Choosing operators to bound the splitting between two spin states: 6 electrons in 5 orbitals of azetidine with its N–C4 bond stretched to 2.10 Å

Azetidine (C₃H₇N, SMILES C1CNC1, with its heavy atoms numbered from the left), with its N–C4 bond stretched from 1.47 to 2.10 Å. Bond lengths in Å: C4–H10 1.07. We keep 6 electrons in 5 delocalized RHF/6-31G orbitals, named by their main parts, and freeze the other 26. Filled in the mean field: 1 = σ(C4–H10), 2 = sp(N) + σ(N–C4), 3 = sp(N) − σ(N–C4). Empty: 4 = σ*(N–C4), 5 = σ*(C4–H10).

Let a_p and b_p remove an up and a down electron from orbital p, and E_pq = a_p†a_q + b_p†b_q. Then H = Σ h_pq E_pq + ½ Σ (pq|rs) (E_pq E_rs − δ_qr E_ps) is defined by these rounded integrals, with h_pq = h_qp and (pq|rs) = (qp|rs) = (rs|pq). Any others are set to zero. That can drop small repulsion integrals, apart from their mean field, which we add to h. With that and the rounding, this H is only a model of the active space. Energies are in millihartree.
h11 = −2481, h22 = −2626, h33 = −2339, h44 = −2185, h55 = −1527, h12 = −39, h13 = 58, h14 = 57, h15 = −148, h23 = 19, h24 = −138, h25 = 5, h34 = 113, h35 = −6, h45 = 33
(11|11) = 688, (11|22) = 238, (11|33) = 309, (11|44) = 411, (11|55) = 640, (22|22) = 696, (22|33) = 492, (22|44) = 440, (22|55) = 227, (33|33) = 477, (33|44) = 452, (33|55) = 296, (44|44) = 521, (44|55) = 398, (55|55) = 648
(12|12) = 8, (13|13) = 22, (14|14) = 32, (15|15) = 154, (23|23) = 81, (24|24) = 58, (34|34) = 144, (35|35) = 11, (45|45) = 21
(11|12) = −29, (11|13) = 34, (11|14) = −24, (11|15) = 10, (11|23) = −60, (11|24) = −36, (11|34) = 116, (11|35) = −13, (11|45) = −10, (22|12) = 33, (22|13) = −32, (22|14) = 5, (22|15) = 26, (22|23) = 65, (22|24) = 98, (22|34) = −132, (22|35) = 7, (22|45) = −7, (33|12) = 17, (33|13) = −28, (33|14) = −8, (33|15) = 46, (33|23) = 23, (33|24) = 25, (33|34) = −73, (33|35) = 6, (33|45) = −6, (44|12) = 11, (44|13) = −20, (44|14) = −19, (44|15) = 89, (44|23) = −35, (44|24) = 16, (44|25) = −6, (44|34) = 14, (44|35) = 9, (44|45) = −4, (55|12) = −28, (55|13) = 36, (55|14) = −15, (55|15) = −13, (55|23) = −57, (55|24) = −38, (55|34) = 116, (55|35) = −12
(12|13) = −12, (12|14) = −7, (12|15) = 5, (12|24) = 12, (12|34) = −14, (12|45) = −5, (13|14) = 19, (13|15) = −13, (13|24) = −9, (13|34) = 15, (13|35) = 5, (13|45) = 13, (14|15) = −12, (14|23) = 7, (14|24) = 6, (14|25) = −4, (14|34) = −17, (14|35) = 11, (14|45) = 21, (15|23) = −14, (15|24) = −14, (15|25) = −15, (15|34) = 38, (15|35) = 23, (15|45) = 5, (23|24) = −10, (23|34) = −55, (24|34) = −50, (25|34) = −4, (25|35) = −5, (25|45) = −6, (34|45) = 5, (35|45) = 13

Let E₁ be the lowest energy of this finite-basis H for 6 electrons with total spin 0 (sector 1), and E₂ that for 6 electrons with total spin 1 (sector 2), in the same orbitals. To bound E₂ − E₁ we need both energies from both sides. ⟨H⟩ is linear in the moments γ_pq = ⟨E_pq⟩ and Γ(pq|rs) = ⟨E_pq E_rs⟩ − δ_qr γ_ps, the spin-free one- and two-electron reduced density matrices (RDMs). As H is real, we can take the state to be real, with γ_pq = γ_qp and Γ(pq|rs) = Γ(rs|pq) = Γ(qp|sr). Minimizing ⟨H⟩ over all values of the moments that meet a chosen set of necessary conditions is a semidefinite program, and gives a lower bound (the variational 2-RDM method, or bootstrap).

Our operators are the excitations E_pq, the triplet excitations M_pq = √6 b_p†a_q, the singlet pairs S_pq = b_q a_p + b_p a_q, the triplet pairs T_pq = √6 a_q a_p, the hole pairs S† and T†, and c_p = √2 a_p and c†. The square roots only clear fractions. Averaging a state over all directions of its spin leaves γ and Γ unchanged, so we always do so, for trial states too. Then γ and Γ determine the averages of our operators' products. Normal ordering gives
⟨E_pq†E_rs⟩ = δ_pr γ_qs + Γ(qp|rs)
⟨M_pq†M_rs⟩ = 3δ_pr γ_qs − Γ(qp|rs) − 2Γ(qs|rp)
⟨S_pq†S_rs⟩ = Γ(pr|qs) + Γ(ps|qr)
⟨T_pq†T_rs⟩ = Γ(pr|qs) − Γ(ps|qr)
For holes, add 2δ_pq w_rs + 2δ_rs w_pq − δ_ps w_rq − δ_rq w_ps to each Γ(pq|rs), where w = δ − γ.

The N-representability conditions that we impose are:
- Sum rules, two for the number of electrons and one for the total spin: in sector 1, Σ γ_pp = 6, Σ_r Γ(pq|rr) = 5γ_pq and Σ_r Γ(pr|rq) = −γ_pq, and in sector 2, Σ γ_pp = 6, Σ_r Γ(pq|rr) = 5γ_pq and Σ Γ(pq|qp) = −10.
- Box bounds: 0 ≤ γ_pp ≤ 2, 0 ≤ Γ(pp|qq) ≤ 4, and any other γ is within ±1 and Γ within ±2.
- ⟨A†A⟩ ≥ 0 for each single operator A above.
- The square O†O has ⟨O†O⟩ ≥ 0 for every real combination O of the operators in a chosen basis, so that their moment matrix ⟨A†B⟩ is positive semidefinite. It has a block for each type of operator, and the constant 1 counts as type E. Complete blocks give the P (S, T), Q (S†, T†) and G (E, M) conditions.

This H is small enough to diagonalize, so we do that first. To make a trial state for each sector, we take the main kets of its exact lowest state, and optimize and round their amplitudes. Each trial state, which we don't normalize, gives an upper bound. In its kets, pq creates the singlet pair a_p†b_q† + a_q†b_p†, pp creates a_p†b_p†, and a lone p creates a_p†.
ψ₁ = 100|11 22 33⟩ − 25|11 22 44⟩ − 8|22 33 55⟩ − 7|11 23 44⟩ + 5|11 22 34⟩ − 5|11 33 44⟩ − 2|13 22 44⟩ + 2|13 22 45⟩ − 2|22 33 44⟩ + 2|22 44 55⟩ − |12 33 55⟩ + |13 22 55⟩ + |15 22 44⟩ + |23 44 55⟩
Its energy is U₁ ≈ −9159.569, and its correlation energy, counted from its first ket, is 63. The orbitals hold 1.98, 1.99, 1.87, 0.15 and 0.02 electrons, each rounded separately.

ψ₂ = 100|11 22 3 4⟩ − 11|11 33 2 4⟩ + 9|11 44 2 3⟩ − 9|22 55 3 4⟩ − 5|22 33 1 4⟩ − 4|22 45 1 3⟩ + 2|22 33 1 5⟩ + 2|33 44 1 2⟩ − |12 55 3 4⟩ − |15 22 3 4⟩ − |22 34 1 5⟩ − |22 44 1 5⟩ + |22 55 1 4⟩ + |33 55 2 4⟩ − |44 55 2 3⟩
Its energy is U₂ ≈ −9027.124, and its correlation energy, counted from the determinant of its most occupied natural orbitals, is 15.7. The orbitals hold 1.98, 1.98, 1.01, 1.01 and 0.02 electrons. We also solve each sector with complete blocks beforehand, and use those bounds and the exact energies to decide when to stop.

Each sector's gap is its U minus its lower bound, a gain is a rise of that bound, and the window on E₂ − E₁ is the sum of the two gaps. We use one basis for both sectors. We start with the operators that come nearest to annihilating ψ₁:
Block E: all but the constant, E11, E22, E33, E41, E42, E43, E51, E52 and E53
Block M: all but M41, M42, M43, M51, M52 and M53
Block S: all but S11, S12, S13, S22, S23 and S33
Block S†: all but S44†, S45† and S55†
Block T: all but T12, T13 and T23
Block T†: all but T45†
Block c: c4, c5
Block c†: c1†, c2†, c3†
The bounds are then −10697 and −10617.

At each step we look for single operators or groups of up to three that would rule out either sector's minimizer, and shortlist them by cheap estimates that use the trial states. We try each candidate by solving both sectors again, and keep the one that narrows the window most per operator. Those that we show or work through are picked afterwards: the winner, the best for each sector alone, and a sample that favours the better ones. We give each with the lowest eigenvalue that its block would have at each sector's minimizer. It can gain only where that is negative. Choices are made before rounding, and ties or very near ties are broken arbitrarily. Gains, losses and computed bounds follow from the rounded gaps, so a very small gain or loss shows as zero. Moments, matrix entries, weights and other diagnostics are each rounded from unrounded values, so they can disagree in the last digits, or show as zero when small. Numbers are computed in floating point unless they are called proved. Proved bounds are rounded outwards, and their differences come from the printed numbers. By the minimizer we mean the optimal moments, taken near their analytic centre if they aren't unique.

Step 1. The gaps are 1537 and 1590. We try 16 candidates, and show 5.
The minimizer in sector 2 has Γ(34|34) = −2 (0.00 in ψ₂; coefficient 144 in ⟨H⟩, counting every term with this moment), γ33 = 1.02, γ44 = 1.01, Γ(33|33) = 0.04 and Γ(44|44) = 0.02. For O = S33† + S44†,
⟨O†O⟩ = [4 − 4γ33 + 2Γ(33|33)] + [4 − 4γ44 + 2Γ(44|44)] + 4Γ(34|34) = 0.00 + 0.00 − 8.00 = −8.00, against less than 0.01 in ψ₂.
add | eigenvalue in sector 1 | in sector 2 | gain in sector 1 | in sector 2
E42, E43, E51 | −6.6 | −7.1 | 1320 | 1345
E51 | −4.2 | −4.2 | 677 | 656
M42, M43, M51 | −20 | −20 | 1232 | 1143
S13 | −6.2 | −6.6 | 250 | 245
S44† | −8.2 | −10 | 714 | 762
We keep S44†, which puts a singlet pair into σ*(N–C4).

The dual solution is a certificate: it writes ⟨H⟩ as the bound plus nonnegative terms, such as weighted squares. A term's slack is its value in ψ, so the slacks add up to the gap and show where the bound, or ψ, falls short. In a tight certificate, an operator's square can therefore have a large weight only if the operator nearly annihilates ψ. A certificate's split into squares isn't unique, so squares that we quote in different places can come from different splits.

Step 2. The gaps are 823 and 828. We try 17 candidates, and show 10.
Sector 1. Terms with most slack, taking at most one from each block: 154(2 + Γ(15|15)) has 284; 76(2 + Γ(15|34)) has 149.
The minimizer in sector 2 has Γ(25|35) = 2 (0.00 in ψ₂; coefficient −10 in ⟨H⟩) and Γ(15|24) = 2 (0.00 in ψ₂; coefficient −28 in ⟨H⟩). For A = M14, B = M35 and C = M52,
⟨A†A⟩ = 3γ44 − 2Γ(11|44) − Γ(14|41) = 0.03
⟨A†B⟩ = −2Γ(13|54) − Γ(14|53) = 0.00, ⟨B†B⟩ = 3γ55 − 2Γ(33|55) − Γ(35|53) = 0.02
⟨A†C⟩ = −Γ(14|25) − 2Γ(15|24) = −6, ⟨B†C⟩ = −3Γ(25|35) = −6, ⟨C†C⟩ = 3γ22 − 2Γ(22|55) − Γ(25|52) = 5.88
So O = A + B + C has ⟨O†O⟩ = −18, against 5.9 in ψ₂.
add | eigenvalue 1 | eigenvalue 2 | gain 1 | gain 2
E41 | −2.8 | −3.1 | 107 | 107
E51 | −4.2 | −4.2 | 645 | 646
M52 | −8.8 | −8.7 | 140 | 135
S11 | −4.3 | −4.3 | 333 | 315
S12 | −4.8 | −4.8 | 92 | 92
S12, S13, S23 | −8.3 | −8.5 | 292 | 292
S12, S13, S33 | −7.7 | −8.1 | 294 | 294
S13 | −5.0 | −5.3 | 180 | 181
S55† | −7.6 | −7.6 | 483 | 469
c1, c3 | −0.74 | −0.85 | 3 | 3
We keep E51, which moves an electron from σ(C4–H10) to σ*(C4–H10).

Step 3. The gaps are 178.3 and 181.8. We try 20 candidates, and show 8.
Sector 1. Terms with most slack: the square of E15 + 0.74 E34 + 0.47 E51 + 0.43 E35 + … with weight 120 has 44; 22(2 + Γ(14|35)) has 43; 11(2 + Γ(35|35)) has 22.
The minimizer in sector 2 has Γ(25|35) = 2 (0.00 in ψ₂; coefficient −10 in ⟨H⟩), γ22 = 1.94, γ33 = 1.08, γ55 = 0.12, Γ(22|33) = 2.07, Γ(23|32) = −1.04 and Γ(55|55) = 0.00. For O = S23† − 0.7 S55†,
⟨O†O⟩ = [2 − γ22 − γ33 + Γ(22|33) + Γ(23|32)] + 0.49[4 − 4γ55 + 2Γ(55|55)] − 2.8Γ(25|35) = 0.01 + 1.72 − 5.60 = −3.87, against 1.9 in ψ₂.
add | eigenvalue 1 | eigenvalue 2 | gain 1 | gain 2
E41 | −2.1 | −2.4 | 59.3 | 60.1
E41, E52, E53 | −4.1 | −4.4 | 118.2 | 119.3
M41 | −2.3 | −2.5 | 81.3 | 65.4
M51 | −3.7 | −3.3 | 56.1 | 43.8
M53 | −7.7 | −8.5 | 111.6 | 101.5
S45† | −3.3 | −3.4 | 73.8 | 72.0
S55† | −3.9 | −4.2 | 49.8 | 63.3
T12, T23 | −1.1 | −1.2 | 11.6 | 5.4
We keep M53, which moves an electron from sp(N) − σ(N–C4) to σ*(C4–H10) and flips its spin.

Step 4. The gaps are 66.7 and 80.3. We try 15 candidates, and show 8.
Sector 2. Slack in each block or other part of the certificate, leaving out any that rounds to zero: box bounds 24, E 38, M 11, S 1, S† 5, T† 1.
Sector 2. Terms with most slack: the square of E15 + 0.33 E51 + 0.24 E34 + 0.22 E35 + … with weight 224 has 25; 8.0(2 − Γ(14|25)) has 16.
Sector 2. The off-diagonal moments that lower the minimizer's energy most, relative to ψ₂, are Γ(22|34) = 0.24 (0.01 in ψ₂; coefficient −264 in ⟨H⟩), Γ(15|15) = −0.48 (−0.18 in ψ₂; coefficient 154 in ⟨H⟩), Γ(33|34) = 0.14 (0.01 in ψ₂; coefficient −146 in ⟨H⟩) and Γ(15|34) = −0.21 (0.00 in ψ₂; coefficient 76 in ⟨H⟩).
The minimizer in sector 2 has Γ(14|25) = 2 (0.00 in ψ₂; coefficient −8 in ⟨H⟩). For A = S12† and B = S45†,
⟨A†A⟩ = 2 − γ11 − γ22 + Γ(11|22) + Γ(12|21) = 0.02
⟨A†B⟩ = Γ(14|25) + Γ(15|24) = 2.09, ⟨B†B⟩ = 2 − γ44 − γ55 + Γ(44|55) + Γ(45|54) = 1.05
So O = A − 0.8B has ⟨O†O⟩ = −2.7, against 0.63 in ψ₂.
add | eigenvalue 1 | eigenvalue 2 | gain 1 | gain 2
E42 | −1.3 | −1.5 | 10.5 | 8.8
E43 | −0.60 | −1.0 | 16.9 | 13.5
E52 | −1.5 | −1.6 | 22.3 | 23.4
E53 | −1.3 | −1.5 | 8.6 | 8.9
M43 | −1.6 | −2.0 | 9.0 | 7.3
M51 | −2.3 | −2.2 | 25.4 | 17.4
S45† | −1.7 | −1.9 | 25.0 | 27.3
T45† | −1.8 | −2.4 | 21.7 | 18.1
We keep S45†, which puts a singlet pair into σ*(N–C4) and σ*(C4–H10). The new certificate in sector 2 has S45† in the square of S14† − 0.91 S11† + 0.91 S13† − 0.71 S12† + 0.2 S45† + …, with weight 28, and its cross terms with S45† supply all of the coefficient −8 of Γ(14|25) in ⟨H⟩.

Step 5. The gaps are 41.7 and 53.0. We try 20 candidates, and show 6.
Sector 2. Off the diagonal, the energy is lowered most by Γ(22|34) = 0.20 (0.01 in ψ₂; coefficient −264 in ⟨H⟩), Γ(15|15) = −0.46 (−0.18 in ψ₂; coefficient 154 in ⟨H⟩) and Γ(15|34) = −0.36 (0.00 in ψ₂; coefficient 76 in ⟨H⟩).
The minimizer in sector 2 has Γ(15|15) = −0.46 (−0.18 in ψ₂; coefficient 154 in ⟨H⟩), Γ(11|11) = 1.76 and Γ(55|55) = 0.01. For O = S55 + 0.2 S11,
⟨O†O⟩ = 2Γ(55|55) + 0.08Γ(11|11) + 0.8Γ(15|15) = 0.02 + 0.14 − 0.37 = −0.21, against 0.049 in ψ₂.
add | eigenvalue 1 | eigenvalue 2 | gain 1 | gain 2
E43 | −0.22 | −0.62 | 16.2 | 13.0
E53 | −0.083 | −0.40 | 3.0 | 6.8
M43, M51 | −0.28 | −0.31 | 11.5 | 3.8
S11 | −0.13 | −0.22 | 6.8 | 9.6
S33 | −0.040 | −0.12 | 0.7 | 3.6
S55† | −0.14 | −0.26 | 9.9 | 22.1
We keep S55†, which puts a singlet pair into σ*(C4–H10). To see why S11† and S55† go together, note that S11†|22 55 3 4⟩ = S55†|11 22 3 4⟩. These kets have amplitudes −9 and 100 in ψ₂, so they cancel in S11† + 0.09 S55†. Its square averages to 0.00010 in ψ₂, against 0.032 for S11† alone. The new certificate in sector 2 has S55† in the square of S11† + 0.32 S13† − 0.22 S15† + 0.19 S55† + …, with weight 130, and its cross terms with S55† supply 99 of the coefficient 154 of Γ(15|15) in ⟨H⟩.

Step 6. The gaps are 31.8 and 30.9. We try 24 candidates, and show 5.
The minimizer in sector 1 has Γ(15|34) = −0.54 (−0.04 in ψ₁; coefficient 76 in ⟨H⟩). For A = M35, B = M45 and C = M41,
⟨A†A⟩ = 3γ55 − 2Γ(33|55) − Γ(35|53) = 0.041
⟨A†B⟩ = −2Γ(34|55) − Γ(35|54) = 0.027, ⟨B†B⟩ = 3γ55 − 2Γ(44|55) − Γ(45|54) = 0.02
⟨A†C⟩ = −Γ(14|35) − 2Γ(15|34) = 0.60, ⟨B†C⟩ = 3γ15 − Γ(14|45) − 2Γ(15|44) = −0.05, ⟨C†C⟩ = 3γ11 − 2Γ(11|44) − Γ(14|41) = 5.40
So O = A − 0.5B − 0.1C has ⟨O†O⟩ = −0.052, against 0.049 in ψ₁.
add | eigenvalue 1 | eigenvalue 2 | gain 1 | gain 2
E41 | −0.12 | −0.12 | 4.0 | 4.7
E43 | −0.26 | −0.39 | 21.1 | 13.4
E53 | −0.12 | −0.20 | 4.2 | 5.5
M41 | −0.059 | −0.030 | 4.1 | 0.4
M51 | −0.042 | −0.017 | 1.7 | 0.2
We keep E43, which moves an electron from sp(N) − σ(N–C4) to σ*(N–C4). The new certificate in sector 1 has E43 in the square of E15 − 0.3 E24 − 0.17 E25 + 0.12 E43 + …, with weight 208, and its cross terms with E43 supply 48 of the coefficient 76 of Γ(15|34) in ⟨H⟩.

Step 7. The gaps are 10.73 and 17.45. We try 20 candidates, and show 7.
Sector 1. Terms with most slack: the square of E15 − 0.32 E24 + 0.17 E35 − 0.17 E25 + … with weight 232 has 2.5; the square of M45 − 0.58 M35 + 0.39 M25 − 0.36 M21 + … with weight 47 has 2.0.
Sector 1. Off the diagonal, the energy is lowered most by Γ(15|15) = −0.22 (−0.16 in ψ₁; coefficient 154 in ⟨H⟩), Γ(15|34) = −0.11 (−0.04 in ψ₁; coefficient 76 in ⟨H⟩), Γ(22|24) = −0.021 (0.006 in ψ₁; coefficient 196 in ⟨H⟩) and Γ(15|33) = −0.06 (0.00 in ψ₁; coefficient 92 in ⟨H⟩).
Sector 2. Terms with most slack: the square of S11† + 0.69 S13† + 0.3 S14† − 0.26 S12† + … with weight 88 has 3.7; the square of E15 − 0.44 E24 + 0.35 E35 + 0.27 E34 + … with weight 142 has 2.9; the square of S55 + 0.34 S45 + 0.16 S34 − 0.15 S15 + … with weight 52 has 1.9.
Sector 2. Off the diagonal, the energy is lowered most by Γ(15|15) = −0.29 (−0.18 in ψ₂; coefficient 154 in ⟨H⟩), Γ(22|34) = 0.043 (0.010 in ψ₂; coefficient −264 in ⟨H⟩), γ15 = −0.030 (−0.053 in ψ₂; coefficient −296 in ⟨H⟩) and Γ(22|24) = 0.054 (0.089 in ψ₂; coefficient 196 in ⟨H⟩).
The minimizer in sector 2 has Γ(15|15) = −0.29 (−0.18 in ψ₂; coefficient 154 in ⟨H⟩), Γ(55|55) = 0.001 (0.017 in ψ₂) and Γ(11|11) = 1.94. For O = S55 + 0.1 S11,
⟨O†O⟩ = 2Γ(55|55) + 0.02Γ(11|11) + 0.4Γ(15|15) = 0.002 + 0.039 − 0.116 = −0.075, against 0.0016 in ψ₂.
add | eigenvalue 1 | eigenvalue 2 | gain 1 | gain 2
E11 | −0.0025 | −0.059 | 0.12 | 5.28
E11, E33, E42 | −0.026 | −0.073 | 4.43 | 8.57
E22 | −0.0034 | −0.036 | 0.17 | 1.05
E42 | −0.015 | −0.010 | 1.38 | 0.76
M43 | −0.017 | −0.0011 | 0.42 | 0.02
S11 | −0.020 | −0.085 | 0.77 | 4.91
T12, T13 | −0.00028 | −0.00032 | 0.00 | 0.01
We keep S11, which takes a singlet pair from σ(C4–H10). Note that S55|22 55 3 4⟩ = S11|11 22 3 4⟩. These kets have amplitudes −9 and 100 in ψ₂, so they cancel in S55 + 0.09 S11. Its square averages to 0.0012 in ψ₂, against 0.033 for S55 alone. The new certificate in sector 2 has S11 in the square of S55 − 0.25 S15 − 0.19 S35 + 0.11 S11 + …, with weight 88, and its cross terms with S11 supply 40 of the coefficient 154 of Γ(15|15) in ⟨H⟩.

Step 8. The gaps are 9.96 and 12.54. We try 20 candidates, and show 8.
Sector 1. Slack by part: E 3.8, M 1.7, S 0.6, S† 3.2, T† 0.7.
Sector 2. Off the diagonal, the energy is lowered most by Γ(22|34) = 0.043 (0.010 in ψ₂; coefficient −264 in ⟨H⟩), Γ(15|15) = −0.23 (−0.18 in ψ₂; coefficient 154 in ⟨H⟩), Γ(15|44) = −0.09 (−0.05 in ψ₂; coefficient 178 in ⟨H⟩) and Γ(22|24) = 0.060 (0.089 in ψ₂; coefficient 196 in ⟨H⟩).
The minimizer in sector 2 has Γ(15|44) = −0.09 (−0.05 in ψ₂; coefficient 178 in ⟨H⟩). For A = E15, B = E44, C = E11 and D = E51,
⟨A†A⟩ = γ55 + Γ(15|51) = 0.040
⟨A†B⟩ = Γ(15|44) = −0.094, ⟨B†B⟩ = γ44 + Γ(44|44) = 1.011
⟨A†C⟩ = γ15 + Γ(11|15) = −0.096, ⟨B†C⟩ = Γ(11|44) = 1.945, ⟨C†C⟩ = γ11 + Γ(11|11) = 3.90
⟨A†D⟩ = Γ(15|15) = −0.23, ⟨B†D⟩ = Γ(15|44) = −0.09, ⟨C†D⟩ = Γ(11|15) = −0.05, ⟨D†D⟩ = γ11 + Γ(15|51) = 1.96
So O = A + 0.7B − 0.3C + 0.1D has ⟨O†O⟩ = −0.041, against 0.013 in ψ₂.
add | eigenvalue 1 | eigenvalue 2 | gain 1 | gain 2
E11 | −0.0029 | −0.047 | 0.15 | 2.23
E22 | −0.0038 | −0.037 | 0.20 | 0.72
E41 | −0.0060 | −0.022 | 0.45 | 0.58
E42 | −0.018 | −0.013 | 1.59 | 0.96
E52 | −0.0020 | −0.0032 | 0.19 | 0.21
M42, M43 | −0.030 | −0.00086 | 1.24 | 0.02
S13 | −0.015 | −0.024 | 0.79 | 0.89
S22, S23, S33 | −0.048 | −0.051 | 1.70 | 0.67
We keep E42, which moves an electron from sp(N) + σ(N–C4) to σ*(N–C4).

Step 9. The gaps are 8.37 and 11.58. We try 19 candidates, and show 7.
The minimizer in sector 1 has Γ(35|35) = −0.028 (−0.001 in ψ₁; coefficient 11 in ⟨H⟩), Γ(15|15) = −0.198 (−0.16 in ψ₁; coefficient 154 in ⟨H⟩), Γ(45|45) = −0.0051 (0.002 in ψ₁; coefficient 21 in ⟨H⟩), Γ(11|11) = 1.97, Γ(13|13) = 0.02, Γ(14|14) = −0.051, Γ(33|33) = 1.85, Γ(34|34) = −0.457, Γ(44|44) = 0.137 and Γ(55|55) = 0.0211. For O = S55 + 0.5 S44 + 0.15 S33 + 0.1 S11,
⟨O†O⟩ = 2Γ(55|55) + 0.5Γ(44|44) + 0.045Γ(33|33) + 0.02Γ(11|11) + 2Γ(45|45) + 0.6Γ(35|35) + 0.4Γ(15|15) + 0.3Γ(34|34) + 0.2Γ(14|14) + 0.06Γ(13|13) = 0.2334 (diagonal) − 0.2523 (cross terms) = −0.0189, against 0.016 in ψ₁.
add | eigenvalue 1 | eigenvalue 2 | gain 1 | gain 2
E11, E22 | −0.010 | −0.040 | 2.04 | 3.90
E11, E33 | −0.017 | −0.048 | 2.40 | 3.49
E52 | −0.00074 | −0.0021 | 0.11 | 0.16
E53 | −0.0041 | −0.010 | 0.54 | 0.65
M41 | −0.012 | −0.0016 | 0.28 | 0.01
S13 | −0.014 | −0.025 | 0.87 | 0.98
S33 | −0.025 | −0.039 | 0.43 | 0.58
We keep E11 and E22. The sum E11 + E55 counts the electrons in σ(C4–H10) and σ*(C4–H10) together, and that number fluctuates much less than its parts: its variance is 0.0031 in ψ₂, against 0.039 for E11 alone. The new certificate in sector 2 has E11 in the square of E55 + 0.92 E11 − 0.81 E22 + 0.67 E34 + 0.24 E43 + …, with weight 107, and its cross terms with E11 supply 178 of the coefficient 232 of Γ(11|34) in ⟨H⟩.

Step 10. The gaps are 6.33 and 7.68. We try 19 candidates, and show 10.
Sector 1. Terms with most slack: the square of M22 + 0.77 M44 + 0.69 M33 − 0.66 M13 + … with weight 34 has 1.1; the square of S13† − 0.4 S12† + 0.18 S14† − 0.11 S15† + … with weight 108 has 1.1; the square of E15 + 0.23 E34 − 0.2 E22 + 0.2 E11 + … with weight 267 has 1.0.
The minimizer in sector 2 has Γ(15|15) = −0.21 (−0.18 in ψ₂; coefficient 154 in ⟨H⟩) and Γ(14|45) = −0.07 (−0.03 in ψ₂; coefficient 42 in ⟨H⟩). For A = M15, B = M51, C = M44 and D = M53,
⟨A†A⟩ = 3γ55 − 2Γ(11|55) − Γ(15|51) = 0.0774
⟨A†B⟩ = −3Γ(15|15) = 0.643, ⟨B†B⟩ = 3γ11 − 2Γ(11|55) − Γ(15|51) = 5.90
⟨A†C⟩ = −2Γ(14|45) − Γ(15|44) = 0.185, ⟨B†C⟩ = −2Γ(14|45) − Γ(15|44) = 0.19, ⟨C†C⟩ = 3γ44 − 3Γ(44|44) = 2.95
⟨A†D⟩ = −3Γ(15|35) = 0.145, ⟨B†D⟩ = 3γ13 − 2Γ(13|55) − Γ(15|53) = 0.12, ⟨C†D⟩ = −2Γ(34|45) − Γ(35|44) = 0.01, ⟨D†D⟩ = 3γ33 − 2Γ(33|55) − Γ(35|53) = 3.05
So O = A − 0.1B − 0.06C − 0.04D has ⟨O†O⟩ = −0.0072, against 0.0083 in ψ₂.
add | eigenvalue 1 | eigenvalue 2 | gain 1 | gain 2
1 | −0.00084 | −0.0010 | 0.43 | 0.23
E33 | −0.0033 | −0.0030 | 0.43 | 0.23
M42 | −0.0011 | −0.00017 | 0.02 | 0.01
M42, M43, M51 | −0.064 | −0.026 | 1.00 | 1.80
M43, M51 | −0.046 | −0.026 | 0.85 | 1.80
M51 | −0.018 | −0.021 | 0.36 | 1.39
S23 | −0.0019 | −0.0032 | 0.07 | 0.08
S23, S33 | −0.041 | −0.076 | 0.50 | 0.37
S33 | −0.025 | −0.058 | 0.34 | 0.29
T45† | −0.0039 | −0.00037 | 0.13 | 0.01
We keep M51, which moves an electron from σ(C4–H10) to σ*(C4–H10) and flips its spin. Note that M15|22 55 3 4⟩ = −M51|11 22 3 4⟩. These kets have amplitudes −9 and 100 in ψ₂, so they cancel in M15 − 0.09 M51. Its square averages to 0.0054 in ψ₂, against 0.053 for M15 alone. The new certificate in sector 2 has M51 in the square of M15 − 0.19 M25 + 0.16 M35 − 0.11 M51 + …, with weight 132, and its cross terms with M51 supply 90 of the coefficient 154 of Γ(15|15) in ⟨H⟩.

Step 11. The gaps are 5.97 and 6.29. We try 17 candidates, and show 7.
Sector 2. Terms with most slack: the square of S13† + 0.92 S14† + 0.66 S25† − 0.43 S15† + … with weight 61 has 1.2; the square of E35 − 0.98 E45 − 0.44 E14 + 0.41 E13 + … with weight 40 has 0.9.
The minimizer in sector 2 has γ55 = 0.029 (0.021 in ψ₂). For A = E11, B = E55, C = E31 and D = 1,
⟨A†A⟩ = γ11 + Γ(11|11) = 3.9314
⟨A†B⟩ = Γ(11|55) = 0.0034, ⟨B†B⟩ = γ55 + Γ(55|55) = 0.0544
⟨A†C⟩ = Γ(11|13) = 0.044, ⟨B†C⟩ = Γ(13|55) = −0.002, ⟨C†C⟩ = γ11 + Γ(13|31) = 0.95
⟨A†D⟩ = γ11 = 1.96895, ⟨B†D⟩ = γ55 = 0.02936, ⟨C†D⟩ = γ13 = 0.044, ⟨D†D⟩ = 1
So O = A + B + 0.05C − 2D has ⟨O†O⟩ = −0.0029, against 0.00052 in ψ₂.
add | eigenvalue 1 | eigenvalue 2 | gain 1 | gain 2
1 | −0.00082 | −0.0014 | 0.40 | 0.71
E33 | −0.0032 | −0.0051 | 0.40 | 0.71
E33, E41, E53 | −0.0059 | −0.013 | 1.00 | 1.36
M43 | −0.041 | −0.011 | 0.49 | 0.41
M52 | −0.0025 | −0.0026 | 0.10 | 0.24
S12 | −0.0011 | −0.0034 | 0.04 | 0.09
S13 | −0.0034 | −0.010 | 0.07 | 0.37
We keep the constant.

Step 12. The gaps are 5.57 and 5.58. We try 16 candidates, and show 7.
The minimizer in sector 1 has Γ(14|35) = −0.09 (−0.04 in ψ₁; coefficient 22 in ⟨H⟩). For A = M15, B = M34, C = M43 and D = M51,
⟨A†A⟩ = 3γ55 − 2Γ(11|55) − Γ(15|51) = 0.061
⟨A†B⟩ = −2Γ(13|45) − Γ(15|43) = 0.029, ⟨B†B⟩ = 3γ44 − 2Γ(33|44) − Γ(34|43) = 0.373
⟨A†C⟩ = −2Γ(14|35) − Γ(15|34) = 0.25, ⟨B†C⟩ = −3Γ(34|34) = 1.37, ⟨C†C⟩ = 3γ33 − 2Γ(33|44) − Γ(34|43) = 5.56
⟨A†D⟩ = −3Γ(15|15) = 0.55, ⟨B†D⟩ = −2Γ(14|35) − Γ(15|34) = 0.25, ⟨C†D⟩ = −2Γ(13|45) − Γ(15|43) = 0.03, ⟨D†D⟩ = 3γ11 − 2Γ(11|55) − Γ(15|51) = 5.93
So O = A + 0.8B − 0.2C − 0.1D has ⟨O†O⟩ = −0.059, against 0.024 in ψ₁.
add | eigenvalue 1 | eigenvalue 2 | gain 1 | gain 2
E41 | −0.0031 | −0.0082 | 0.35 | 0.41
E53 | −0.0020 | −0.0067 | 0.32 | 0.26
M41 | −0.0019 | −0.0014 | 0.05 | 0.06
M42 | −0.0034 | −0.00011 | 0.07 | 0.01
M43 | −0.048 | −0.0089 | 0.56 | 0.33
S22 | −0.000052 | −0.00017 | 0.00 | 0.01
S23 | −0.0015 | −0.0045 | 0.04 | 0.08
We keep M43, which moves an electron from sp(N) − σ(N–C4) to σ*(N–C4) and flips its spin.

Step 13. The gaps are 5.01 and 5.25. We try 14 candidates, and show 8.
Sector 1. Slack by part: E 2.6, M 1.1, S 0.4, S† 0.8, T† 0.1.
The minimizer in sector 1 has Γ(45|45) = −0.016 (0.002 in ψ₁; coefficient 21 in ⟨H⟩) and Γ(35|35) = −0.027 (−0.001 in ψ₁; coefficient 11 in ⟨H⟩). For A = S44, B = S55, C = S33 and D = S23,
⟨A†A⟩ = 2Γ(44|44) = 0.283
⟨A†B⟩ = 2Γ(45|45) = −0.031, ⟨B†B⟩ = 2Γ(55|55) = 0.039
⟨A†C⟩ = 2Γ(34|34) = −0.914, ⟨B†C⟩ = 2Γ(35|35) = −0.054, ⟨C†C⟩ = 2Γ(33|33) = 3.71
⟨A†D⟩ = 2Γ(24|34) = 0.270, ⟨B†D⟩ = 2Γ(25|35) = 0.022, ⟨C†D⟩ = 2Γ(23|33) = 0.02, ⟨D†D⟩ = Γ(22|33) + Γ(23|32) = 1.88
So O = A + 0.8B + 0.3C − 0.15D has ⟨O†O⟩ = −0.028, against 0.048 in ψ₁.
add | eigenvalue 1 | eigenvalue 2 | gain 1 | gain 2
E41 | −0.0036 | −0.0045 | 0.44 | 0.27
E52 | −0.00068 | −0.00080 | 0.14 | 0.09
E53 | −0.0019 | −0.0032 | 0.32 | 0.19
M41, M42 | −0.014 | −0.0023 | 0.36 | 0.04
M52 | −0.0020 | −0.0033 | 0.13 | 0.31
S12 | −0.0015 | −0.0022 | 0.03 | 0.04
S23, S33 | −0.047 | −0.066 | 0.63 | 0.30
S33 | −0.030 | −0.050 | 0.44 | 0.19
We keep E41, which moves an electron from σ(C4–H10) to σ*(N–C4).

Step 14. The gaps are 4.57 and 4.98. We try 12 candidates, and show 7.
Sector 1. Off the diagonal, the energy is lowered most by Γ(15|15) = −0.178 (−0.159 in ψ₁; coefficient 154 in ⟨H⟩), Γ(15|34) = −0.067 (−0.036 in ψ₁; coefficient 76 in ⟨H⟩), Γ(11|34) = 0.127 (0.137 in ψ₁; coefficient 232 in ⟨H⟩) and Γ(15|33) = −0.023 (−0.002 in ψ₁; coefficient 92 in ⟨H⟩).
The minimizer in sector 1 has this moment matrix. For A = T23†, B = T25† and C = T45†,
⟨A†A⟩ = 6 − 3γ22 − 3γ33 + Γ(22|33) − Γ(23|32) = 0.00014
⟨A†B⟩ = −3γ35 + Γ(22|35) − Γ(23|52) = −0.0014, ⟨B†B⟩ = 6 − 3γ22 − 3γ55 + Γ(22|55) − Γ(25|52) = 0.04
⟨A†C⟩ = Γ(24|35) − Γ(25|34) = −0.038, ⟨B†C⟩ = −3γ24 + Γ(24|55) − Γ(25|54) = −0.02, ⟨C†C⟩ = 6 − 3γ44 − 3γ55 + Γ(44|55) − Γ(45|54) = 5.52
So O = A + 0.04B + 0.007C has ⟨O†O⟩ = −0.00018, against 0.00032 in ψ₁.
add | eigenvalue 1 | eigenvalue 2 | gain 1 | gain 2
E53 | −0.0018 | −0.0030 | 0.25 | 0.20
M42 | −0.0082 | −0.00013 | 0.15 | 0.00
M52 | −0.0021 | −0.0032 | 0.13 | 0.31
S12 | −0.0016 | −0.0020 | 0.04 | 0.06
S23, S33 | −0.047 | −0.061 | 0.53 | 0.28
S33 | −0.030 | −0.046 | 0.35 | 0.17
T45† | −0.00049 | −0.00058 | 0.02 | 0.01
We keep S33, which takes a singlet pair from sp(N) − σ(N–C4). Note that S44|11 22 44⟩ = S33|11 22 33⟩. These kets have amplitudes −25 and 100 in ψ₁, so they cancel in S44 + 0.25 S33. Its square averages to 0.052 in ψ₁, against 0.28 for S44 alone.

With 15 operators added, the gaps are 4.22 and 4.81. We stop here, because little is left to gain in this way. Complete blocks would leave 3.32 and 4.22.

The sum-of-squares certificate for the conditions that we chose, rounded to rational numbers and verified in exact arithmetic, proves E₁ ≥ −9163.79. These are some of its main squares:
weight | operator | slack
326 | E15 + 0.2 E35 − 0.18 E25 + 0.11 E34 + … | 0.81
282 | E55 + 0.95 E11 + 0.47 E34 − 2.17 + … | 0.63
83 | M15 − 0.58 M22 − 0.53 M44 − 0.46 M33 + … | 0.57
73 | E34 − 0.5 E23 − 0.36 E24 − 0.81 + … | 0.19
Since E15 takes an electron from the nearly empty σ*(C4–H10), it nearly annihilates ψ₁, and its square averages to only 0.014 there.

The sum-of-squares certificate for the conditions that we chose, rounded to rational numbers and verified in exact arithmetic, proves E₂ ≥ −9031.94. These are some of its main squares:
weight | operator | slack
250 | E55 + 0.99 E11 + 0.38 E34 − 1.66 + … | 0.14
163 | M15 − 0.19 M25 + 0.13 M35 − 0.11 M51 + … | 0.89
125 | E34 − 0.26 E22 + 0.25 E43 + 0.42 + … | 0.10
112 | E15 − 0.55 E23 + 0.28 E44 − 0.33 + … | 0.18
The sum E11 + E55 counts the electrons in σ(C4–H10) and σ*(C4–H10) together, and that number fluctuates much less than its parts: its variance is 0.0031 in ψ₂, against 0.037 for E55 alone.

With the trial states, we have proved −9163.79 ≤ E₁ ≤ −9159.56 and −9031.94 ≤ E₂ ≤ −9027.12, and so 127.62 ≤ E₂ − E₁ ≤ 136.67. In particular, sector 1 is the lower. This holds for this rounded H, and is not a bound for the real molecule. Our earlier diagonalization gave E₂ − E₁ ≈ 133.12.